An off-centre donor in a parabolic well

The confinement has ω_z = 2. In effective atomic units and without spin, H = ½p² + 2(z − 4)² − 1/r. Enclose E, the lowest level with L_z = m = 0, in the 3D continuum.

Bounds, including intermediate ones, are rounded outwards (lower ones down, upper ones up). Gaps and percentages come from the printed numbers.

Expanded, H = H₀ − 1/r with H₀ = ½p² + 2z² − 16z + 32. Its spectrum in the sector starts at E₀ = 0.5·2 = 1.

Dropping the harmonic terms leaves the Coulomb level n = 1, so E ≥ −1/2. Giving 0.36p² to the attraction puts its level n = 1 at −0.5/0.72. Then H₀ − 0.36p² starts at 1·√0.28 ≥ 0.5291. Together, E ≥ −0.1654. From above, the trial function e^(−λr) with nℓ = 1s has ⟨H⟩ = 0.5λ² − λ + 32 + 2/λ², and λ = 1.7 gives E ≤ 32.4371.

To prove E ≥ ε, show that H − ε has no negative eigenvalue. For a share t of the kinetic energy, write H − ε = [t(p² + λ²)/2 − 1/r] + W. The bracket is diagonal in the Sturmians, which are Coulomb functions with the common exponent λ and ⟨1/r⟩ = 1. Its entries are tλn − 1, with n = radial nodes + ℓ + 1, so only the first few are negative. If W ≥ 0, then W ≥ WP(PWP)⁻¹PW for any projector P (Aronszajn), and with P on a few Sturmians that leaves a finite matrix. For one function φ, with w = ⟨s, Wφ⟩ on each Sturmian s, the determinant changes sign, so that one negative eigenvalue is lifted, if ⟨φ, Wφ⟩ + Σw²/(tλn − 1) < 0. Sturmians left out of a table have w = 0.

Take t = 0.51, λ = 1.3 and ε = 0.26. Then H₀ − 0.255p² starts at 1·√0.49 ≥ 0.70000. That is at least ε + tλ²/2 = 0.69095, so W ≥ 0. For the single Sturmian φ with nℓ = 1s,
  Wφ = [0.637/r + 30.895 + 2z² − 16z]φ.
The table has each operator's element between s and φ at λ = 1. By scaling, w is their sum with the weights 30.895/1.3 ≈ 23.765, 2/1.3³ ≈ 0.91033 and −16/1.3² ≈ −9.4675, plus 0.637 for s = φ.
s (nℓ) | overlap | z² | z | w | tλn − 1 | w²/(tλn − 1)
1s | 1 | 1 | 0 | 25.31 | −0.337 | −1901
2s | −√2/2 | −3√2/2 | 0 | −18.74 | 0.326 | 1077
2p | 0 | 0 | √2 | −13.39 | 0.326 | 550.0
3s | 0 | √3 | 0 | 1.577 | 0.989 | 2.515
3p | 0 | 0 | −√2/2 | 6.695 | 0.989 | 45.32
3d | 0 | √6 | 0 | 2.230 | 0.989 | 5.028
4s | 0 | −1/2 | 0 | −0.4552 | 1.652 | 0.13
4d | 0 | −1 | 0 | −0.9103 | 1.652 | 0.5016
The last column and ⟨φ, Wφ⟩ = 25.31 add up to −200 < 0. That lifts the bracket's only negative entry, so E ≥ 0.26.

Now P takes all Sturmians with n ≤ N. The upper bound is Rayleigh–Ritz's in the same shells, with its own λ, and both are checked in interval arithmetic.
N | functions | λ | t | lower | upper | gap/binding | seconds, given λ
1 | 1 | 1.4 | 0.46 | 0.2 | 33 | 200 | 0.02
2 | 3 | 1.4 | 0.34 | 0.4 | 13 | 79 | 0.03
3 | 6 | 1.4 | 0.26 | 0.60 | 5.3 | 29 | 0.03
5 | 15 | 1.4 | 0.17 | 0.74 | 2.5 | 11 | 0.03
7 | 28 | 2 | 0.089 | 0.776 | 1.50 | 4.5 | 0.04
10 | 55 | 2 | 0.084 | 0.789 | 1.06 | 1.7 | 0.04
14 | 105 | 1.5 | 0.121 | 0.799 | 0.907 | 0.67 | 0.09
20 | 210 | 3 | 0.036 | 0.812 | 0.853 | 0.26 | 0.2
28 | 406 | 4 | 0.0197 | 0.8316 | 0.8414 | 0.061 | 1
36 | 666 | 4 | 0.019 | 0.8375 | 0.8398 | 0.014 | 2
The binding energy obeys 0.1602 ≤ E₀ − E ≤ 0.1625, and relative gaps use its lower end. The earlier lower bounds fall short of the best upper one by 836% (free atom), 627% (shared kinetic energy) and 362% (one-function projection).

Keeping only the lowest angular momenta, at N = 20 and the same λ, with t searched afresh:
max ℓ | its weight in ψ at N = 36 (uncertified) | lower | upper
0 | 0.1848 | 0.1 | 33
1 | 0.3170 | 0.39 | 9.2
2 | 0.1787 | 0.57 | 2.9
3 | 0.0895 | 0.65 | 1.54
4 | 0.0747 | 0.70 | 1.15

The best Ritz function's moments (uncertified), with the first trial's in brackets, are ⟨1/r⟩ ≈ 0.195 (1.70), ⟨x² + y²⟩ ≈ 14.8 (0.692), ⟨z²⟩ ≈ 16.2 (0.346) and ⟨z⟩ ≈ 3.99 (0).

Varying the offset, which leaves E₀ the same:
offset | binding at least | at most
0.4 | 0.76333 | 0.76334
2.4 | 0.2410 | 0.2424
4 | 0.1602 | 0.1625